Testing six moments of two boson modes

The a are boson annihilation operators. Does any state have these means?
  (a) ⟨a₁²⟩ = −0.24, ⟨a₁†a₁⟩ = 0.9, ⟨a₂†a₁⟩ = −0.06, ⟨a₁†²a₁²⟩ = 0.72, ⟨a₁†a₁²a₂⟩ = 0, ⟨a₁†a₂†a₁a₂⟩ = 0
  (b) ⟨a₁²⟩ = 0.2, ⟨a₁†a₁⟩ = 0.8, ⟨a₂†a₁⟩ = −0.2, ⟨a₁†²a₁²⟩ = 0.4, ⟨a₁†a₁²a₂⟩ = 0, ⟨a₁†a₂†a₁a₂⟩ = 0
  (c) ⟨a₁²⟩ = 0.24, ⟨a₁†a₁⟩ = 0.92, ⟨a₂†a₁⟩ = 0.4, ⟨a₁†²a₁²⟩ = 0.72, ⟨a₁†a₁²a₂⟩ = 0, ⟨a₁†a₂†a₁a₂⟩ = 0.02
  (d) ⟨a₁²⟩ = 0, ⟨a₁†a₁⟩ = 0.26, ⟨a₂†a₁⟩ = 0.44, ⟨a₁†²a₁²⟩ = 0.1, ⟨a₁†a₁²a₂⟩ = 0.1, ⟨a₁†a₂†a₁a₂⟩ = 0

(a) For A = x₁ + x₂·a₁² + x₃·a₂†a₁ with real x, every state has ⟨A†A⟩ = xᵀMx ≥ 0. Here Mᵢⱼ is the real part of ⟨Oᵢ†Oⱼ⟩, for the operators O in A. The given means are real, so the adjoint of each operator has the same mean:
  M₁₁ = 1; M₁₂ = ⟨a₁²⟩; M₁₃ = ⟨a₂†a₁⟩
  M₂₂ = ⟨a₁†²a₁²⟩; M₂₃ = ⟨a₁†a₁²a₂⟩
  M₃₃ = ⟨a₁†a₁⟩ + ⟨a₁†a₂†a₁a₂⟩
With the given numbers, M = [[1, −0.24, −0.06], [−0.24, 0.72, 0], [−0.06, 0, 0.9]]. No principal 2 × 2 minor is negative. Completing squares,
  50xᵀMx = 4(−x₁ + 3x₂)² + (1/5)(−x₁ + 15x₃)² + (229/5)x₁².

No square has a negative coefficient, which proves nothing by itself. But the means are those of (−2 + 3a₁† − a₂† + 3a₁†² + 3a₂†²)|0⟩, of squared norm 50.

(b) With the given numbers, M = [[1, 0.2, −0.2], [0.2, 0.4, 0], [−0.2, 0, 0.8]]. Completing squares,
  5xᵀMx = (1/2)(x₁ + 2x₂)² + (1/4)(−x₁ + 4x₃)² + (17/4)x₁².

The means pass, and are those of (1 − 2a₁† + a₂† + a₁†² − a₂†²)|0⟩, of squared norm 10.

(c) With the given numbers, M = [[1, 0.24, 0.4], [0.24, 0.72, 0], [0.4, 0, 0.94]]. Completing squares,
  50xᵀMx = 4(x₁ + 3x₂)² + (2/23)(23x₁ + 10x₃)² + (881/23)x₃².

The means pass, and are those of (2 + 3a₁† + 4a₂† + a₁†a₂† + 3a₁†² + a₂†²)|0⟩, of squared norm 50.

(d) With the given numbers, M = [[1, 0, 0.44], [0, 0.1, 0.1], [0.44, 0.1, 0.26]]. Completing squares,
  50xᵀMx = 5(x₂ + x₃)² + (1/2)(11x₁ + 4x₃)² − (21/2)x₁².

The squared forms are independent, so a negative coefficient makes xᵀMx negative for some x, and no state has these means. For example, A = 1 − 2a₂†a₁ + a₁² demands 1 − 4⟨a₂†a₁⟩ + 2⟨a₁²⟩ + 4⟨a₁†a₁⟩ + 4⟨a₁†a₂†a₁a₂⟩ − 4⟨a₁†a₁²a₂⟩ + ⟨a₁†²a₁²⟩ ≥ 0, but 1 − 4·0.44 + 4·0.26 − 4·0.1 + 0.1 = −0.02.